Casimir bounds for Fe₄Mo as a sulfide-bridged cubane with a dangling site

Sites 1, 2, 3 are Fe²⁺ (s = 2); site 4 is Mo³⁺ (s = 3/2); site 5 is Fe³⁺ (s = 5/2). H = Σ J Sᵢ·Sⱼ over 7 bonds (model values, cm⁻¹):
J = 300 on 4–5
J = 200 on 1–4, 2–4, 3–4
J = 50 on 1–2, 1–3, 2–3
Bound E₀, the lowest of its 3000 energies, by splitting H into solvable pieces.

Bounds are rounded outwards (lower ones down, upper ones up). Gaps, the slack and its shares come from the printed numbers.

If H is a sum of pieces, E₀ is at least the sum of their lowest eigenvalues. S(A) sums the spins on the sites A, so S(A)² = Σ s(s+1) + 2Σ Sᵢ·Sⱼ. Two such spins of sizes a and b, coupled to c (written a ⊗ b → c), have S(A)·S(B) = [c(c+1) − a(a+1) − b(b+1)]/2. Images are under the 6 symmetries generated by (2 3) and (1 2).

Minimizing each bond, E₀ ≥ −3×50×2×(2 + 1) − 3×200×(3/2)×(2 + 1) − 300×(3/2)×(5/2 + 1) = −5175. That would need S₄·S(1,2,3,5) = −3×4.5 − 5.25 = −18.75, below its minimum −14.25.

A star is a site with some of its neighbours. A linear program shares the couplings among stars:
  100 S₄·S(1,2,5) ≥ −100×(3/2)×(13/2 + 1) = −1125; likewise S₄·S(1,3,5) and S₄·S(2,3,5)
  25 S₁·S(2,3) ≥ −25×2×(4 + 1) = −250; likewise S₂·S(1,3) and S₃·S(1,2)
Pairs in several pieces get their full J: 2×25 = 50 on 1–2; 2×100 = 200 on 1–4; 3×100 = 300 on 4–5 (and pairs equivalent by symmetry). So E₀ ≥ −3×1125 − 3×250 = −4125. No weights do better: ⟨Sᵢ·Sⱼ⟩ = −5 on 1–2, 1–3, 2–3; −3 on 1–4, 2–4, 3–4; −5.25 on 4–5 obeys all such inequalities at this energy. But it makes S(1,2,3,4)² = 21.75 + 2×(−3×5 − 3×3) = −26.25, below its minimum 0.75.

Adding triangles and tetrahedra:
  75 S₄·S(1,2,3,5) ≥ −75×(3/2)×(17/2 + 1) = −1068.75
  25 S(1,2,3,4)² ≥ 25×(1/2)×(3/2) = 18.75
  75 S₄·S(1,5) ≥ −75×(3/2)×(9/2 + 1) = −618.75; likewise S₄·S(2,5) and S₄·S(3,5)
Pairs in several pieces get their full J: 2×75 + 50 = 200 on 1–4; 4×75 = 300 on 4–5 (and pairs equivalent by symmetry). Subtract the squares' s(s+1) terms, 25×3.75 + 75×6 = 543.75. So E₀ ≥ −1068.75 + 18.75 − 3×618.75 − 543.75 = −3450. Bicliques such as S(1,2)·S(3,4) gain nothing.

S(A)², S(B)² and S(A)·S(B) commute, so mixed pieces are solvable too, bonded or not:
  200 S₄·S(1,2,3,5) + (300/17) S(1,2,3,5)² is least at 3/2 ⊗ 17/2 → 7: 200×(−57/4) + (300/17)×(323/4) = −1425
  −(600/17) S₅·S(1,2,3) + (125/17) S(1,2,3)² is least at 5/2 ⊗ 6 → 17/2: −(600/17)×15 + (125/17)×42 = −3750/17
  100 S₄·S₅ ≥ −100×(3/2)×(5/2 + 1) = −525
Pairs in several pieces get their full J: 600/17 + 250/17 = 50 on 1–2; 600/17 − 600/17 = 0 on 1–5; 200 + 100 = 300 on 4–5. Subtract the squares' s(s+1) terms, 75×6 + (300/17)×(35/4) = 10275/17. So E₀ ≥ −1425 − 3750/17 − 525 − 10275/17 = −2775.

Any state's mean energy bounds E₀ from above. A collinear state with 4 down frustrates 1–2, 1–3, 2–3 and gives −1125 − 3×600 + 3×200 = −2325. In a coupled state Sᵢ acts as gᵢS(A) (projection theorem), with g = 1 at first. Joining A to B adds the energy K times the product S(A)·S(B), where K = Σ J gᵢgⱼ over the bonds between them:
  Align S(2,3) to 4: g = 1/2, inner bonds 50×4 = 200.
  S₁ with S(2,3), 2 ⊗ 4 → 5: product (30 − 6 − 20)/2 = 2, K = 2×50×(1/2) = 50, energy 100; g scales by (6 + 2)/30 = 4/15 and 11/15.
  S(1,2,3) with S₅, 5 ⊗ 5/2 → 15/2: product (63.75 − 30 − 8.75)/2 = 12.5, K = 0, energy 0; g scales by (30 + 12.5)/63.75 = 2/3 and 1/3.
  S(1,2,3,5) with S₄, 15/2 ⊗ 3/2 → 6: product (42 − 63.75 − 3.75)/2 = −12.75, K = 200×(8/45) + 2×200×(11/45) + 300×(1/3) = 700/3, energy −2975.
So E₀ ≤ 200 + 100 − 2975 = −2675, with S = 6.

method | certified E₀ | relative gap to −2687.9
7 bonds | ≥ −5175.0 | 93%
+ 23 stars | ≥ −4125.0 | 53%
+ 5 triangles and tetrahedra | ≥ −3450.0 | 28%
+ 3 bicliques | ≥ −3450.0 | 28%
3 pieces as above | ≥ −2775.0 | 3.2%
SDP, ⟨O†O⟩ ≥ 0 for O linear in the spins (4 moments, <0.1 s) | ≥ −3664.6 | 36%
SDP, O quadratic (20 moments, <0.1 s) | ≥ −2691.5 | 0.13%
collinear | ≤ −2325.0 | 14%
coupled | ≤ −2675.0 | 0.48%
diagonalization (blocks ≤ 66, <0.1 s) | −2688.0 to −2687.9 | 0

Uncertified ⟨Sᵢ·Sⱼ⟩, averaged over images, in one of the degenerate ground states (coupled state in brackets): 2.00 (2.00) on 1–2, −2.74 (−2.83) on 1–4, −4.49 (−4.25) on 4–5. The last split's slack, −2687.9 + 2775 = 87.1, divides among its pieces by how far their means in that state (from unrounded correlations) exceed their minima:
piece | mean | minimum | share with images
100 S₄·S₅ | −449 | −525 | 87%
200 S₄·S(1,2,3,5) + (300/17) S(1,2,3,5)² | −1416.0 | −1425 | 10%
−(600/17) S₅·S(1,2,3) + (125/17) S(1,2,3)² | −218.7 | −3750/17 | 2%
Rounding makes the shares total 99%.

Diagonalization finds S = 6 for the ground state. It puts other total spins, led by 7, above −2681.6, so at least 6.3 cm⁻¹ higher.